Handy–Bessis bounds for the potential −5/r − 2r + 0.1r³ (two dimensions, ℓ = 1)

A particle in two dimensions has H = p² + V(r), with V = −5/r − 2r + 0.1r³ and ħ = 2m = 1. Its angular momentum is ℓ = 1. Bound the lowest level of this sector, E₀.

Bounds, including derived ones, are rounded outwards (lower ones down, upper ones up). Widths and widening factors come from the printed numbers.

The reduced radial function u obeys −u″ + Uu = Eu, with U = 0.75r⁻² − 5r⁻¹ − 2r + 0.1r³, and vanishes at the origin like r^(3/2). The lowest state has no node, so μₜ = ∫rᵗ Gu dr, with G = r^(3/2), are the moments of a positive measure. For a test function Gh, (H − E)Gh = GR with
  R = −h″ − 3r⁻¹h′ + (0.1r³ − 2r − 5r⁻¹ − E)h.
At E = E₀, ∫GRu dr = 0. Taking h = rᵗ gives
  0.1μₜ₊₃ − 2μₜ₊₁ − Eμₜ − 5μₜ₋₁ − t(t + 2)μₜ₋₂ = 0
With μ₀ = 1, in terms of E, μ₁, μ₋₁ and μ₂,
  μ₃ = 10E + 20μ₁ + 50μ₋₁
  μ₄ = 50 + 10Eμ₁ + 30μ₋₁ + 20μ₂
  μ₅ = 80 + 200E + 450μ₁ + 1000μ₋₁ + 10Eμ₂
  μ₆ = 1000 + 100E² + 150μ₁ + 400Eμ₁ + 600μ₋₁ + 500Eμ₋₁ + 450μ₂

Their Hankel matrix must be positive, also when weighted by r⁻¹. For instance,
  μ₁μ₃ − μ₂² = 10Eμ₁ + 20μ₁² + 50μ₁μ₋₁ − μ₂² ≥ 0
  μ₂μ₄ − μ₃² = −100E² − 400Eμ₁ + 50μ₂ − 1000Eμ₋₁ − 400μ₁² + 10Eμ₁μ₂ − 2000μ₁μ₋₁ + 20μ₂² + 30μ₂μ₋₁ − 2500μ₋₁² ≥ 0
Where that fails, some h has R > 0, which the integral above forbids at E₀. At E = −5.8,
  h = r⁷ + 1000r⁶ − 17000r⁵ + 118000r⁴ − 430000r³ + 884000r² − 1024000r + 610000
  h′ = 7r⁶ + 6000r⁵ − 85000r⁴ + 472000r³ − 1290000r² + 1768000r − 1024000
  h″ = 42r⁵ + 30000r⁴ − 340000r³ + 1416000r² − 2580000r + 1768000
  R = 0.1r¹⁰ + 100r⁹ − 1702r⁸ + 9805.8r⁷ − 3205r⁶ − 251263r⁵ + 1479000r⁴ − 4196000r³ + 6493200r² − 5129200r + 1586000 + 22000r⁻¹
R is positive for r > 0, with minimum 6500 at r ≈ 1.09. As h > 0 too, the local energy E + R/h exceeds E, and E₀ > −5.8 (Barta).
At E = −4.7,
  h = r³ − 15r² + 75r − 124
  h′ = 3r² − 30r + 75
  h″ = 6r − 30
  R = 0.1r⁶ − 1.5r⁵ + 5.5r⁴ + 22.3r³ − 225.5r² + 660.5r − 837.8 + 395r⁻¹
R is positive for r > 0, with minimum 1.6 at r ≈ 3.25. Here h changes sign at r ≈ 4.00. Kept only where h < 0, so that hR < 0, the test function is a trial state of energy below E, so E₀ < −4.7.
The table has the best bounds found as more moments are used, each with an exactly checked h. Diagonalization guides the search for E. The interval's width is relative to the first excitation energy in this sector, E₁ − E₀ ≈ 1.67.

moments up to | matrix size | E₀ | width | seconds
r⁴ | 3 | none | — | 0.01
r⁶ | 4 | [−15.80, −4.79] | 6.6 | 0.03
r⁸ | 5 | [−7.68, −4.86] | 1.7 | 0.03
r¹⁰ | 6 | [−5.57, −5.045] | 0.31 | 0.03
r¹² | 7 | [−5.16, −5.074] | 0.051 | 0.03
r¹⁴ | 8 | [−5.099, −5.0865] | 0.0075 | 0.04
r¹⁶ | 9 | [−5.0894, −5.08774] | 9.9×10⁻⁴ | 0.05
r²⁰ | 11 | [−5.088116, −5.0881044] | 6.9×10⁻⁶ | 0.08
r²⁴ | 13 | [−5.08810928, −5.08810883] | 2.7×10⁻⁷ | 0.1

With moments up to r¹²: leaving out the matrix weighted by r⁻¹ widens the interval to [−5.22, −4.23], by a factor of 12. Any positive factor may multiply both the measure and the test function, which changes the recursion. With moments up to r¹², and factors scaled to the diagonalized state's size:

factor | E₀ | width
exp(−0.5r) | [−5.099, −5.0875] | 0.0069
exp(−r) | [−5.0892, −5.0842] | 0.0030
exp(−3r) | [−5.099, −5.0843] | 0.0088
exp(−0.1r²) | [−5.124, −5.082] | 0.025
exp(−0.3r²) | [−5.101, −5.0857] | 0.0092
exp(−0.8r²) | ≤ −5.00 | —

With the factor exp(−r),
  R = −h″ + (2 − 3r⁻¹)h′ + (0.1r³ − 2r − 1 − 2r⁻¹ − E)h
  0.1μₜ₊₃ − 2μₜ₊₁ − [1 + E]μₜ + 2(t − 1)μₜ₋₁ − t(t + 2)μₜ₋₂ = 0
At E = −5.14,
  h = r⁵ + 200r⁴ − 2300r³ + 8300r² − 12900r + 19000
  h′ = 5r⁴ + 800r³ − 6900r² + 16600r − 12900
  h″ = 20r³ + 2400r² − 13800r + 16600
  R = 0.1r⁸ + 20r⁷ − 232r⁶ + 434.14r⁵ + 4146r⁴ − 23057r³ + 46162r² − 40306r + 12260 + 700r⁻¹
R is positive for r > 0, with minimum 30 at r ≈ 2.32. Also h > 0, so E₀ > −5.14.
At E = −5.083,
  h = r⁷ − 15r⁶ + 86.4r⁵ − 272r⁴ + 681r³ − 1406r² + 1835r − 2757
  h′ = 7r⁶ − 90r⁵ + 432r⁴ − 1088r³ + 2043r² − 2812r + 1835
  h″ = 42r⁵ − 450r⁴ + 1728r³ − 3264r² + 4086r − 2812
  R = 0.1r¹⁰ − 1.5r⁹ + 6.64r⁸ + 6.883r⁷ − 153.945r⁶ + 543.1712r⁵ − 877.876r⁴ + 660.823r³ − 158.698r² − 20.695r − 8.831 + 9r⁻¹
R is positive for r > 0, with minimum 0.90 at r ≈ 0.581. Here h changes sign at r ≈ 4.83, so E₀ < −5.083.

moments up to | E₀ with this factor | width | seconds
r⁴ | ≤ −4.60 | — | 0.01
r⁶ | [−5.89, −4.92] | 0.58 | 0.02
r⁸ | [−5.123, −5.039] | 0.050 | 0.02
r¹⁰ | [−5.115, −5.0842] | 0.018 | 0.03
r¹² | [−5.0892, −5.0842] | 0.0030 | 0.03
r¹⁴ | [−5.0892, −5.08791] | 7.7×10⁻⁴ | 0.04
r¹⁶ | [−5.088148, −5.08791] | 1.4×10⁻⁴ | 0.05
r²⁰ | [−5.0881106, −5.088101] | 5.7×10⁻⁶ | 0.08
r²⁴ | [−5.08810924, −5.08810893] | 1.9×10⁻⁷ | 0.1

Let E* be the lowest level for ℓ = 2. With test functions r^(5/2) exp(−r) h,
  R = −h″ + (2 − 5r⁻¹)h′ + (0.1r³ − 2r − 1 − E)h
  0.1μₜ₊₃ − 2μₜ₊₁ − [1 + E]μₜ + 2tμₜ₋₁ − t(t + 4)μₜ₋₂ = 0
  μ₃ = 10 + 10E + 20μ₁
  μ₄ = −20 + 10μ₁ + 10Eμ₁ + 50μ₋₁ + 20μ₂
  μ₅ = 320 + 200E + 360μ₁ + 10μ₂ + 10Eμ₂
At E = −4.02,
  h = r⁵ − 70r³ + 270r² − 260r + 410
  h′ = 5r⁴ − 210r² + 540r − 260
  h″ = 20r³ − 420r + 540
  R = 0.1r⁸ − 9r⁶ + 30.02r⁵ + 124r⁴ − 755.4r³ + 915.4r² + 944.8r − 2521.8 + 1300r⁻¹
R is positive for r > 0, with minimum 7.7 at r ≈ 2.62. Also h > 0, so E* > −4.02.
At E = −3.89,
  h = r⁷ − 150r⁵ + 1060r⁴ − 2490r³ + 2100r² − 1800r − 3930
  h′ = 7r⁶ − 750r⁴ + 4240r³ − 7470r² + 4200r − 1800
  h″ = 42r⁵ − 3000r³ + 12720r² − 14940r + 4200
  R = 0.1r¹⁰ − 17r⁸ + 108.89r⁷ + 65r⁶ − 2420.5r⁵ + 6363.4r⁴ + 3440.9r³ − 39191r² + 63348r − 40157.7 + 9000r⁻¹
R is positive for r > 0, with minimum 8.1 at r ≈ 2.01. Here h changes sign at r ≈ 4.93, so E* < −3.89.
Moments up to r²⁴ put E* in [−3.92225657, −3.92225582], and E* − E₀ in [1.16585236, 1.16585342].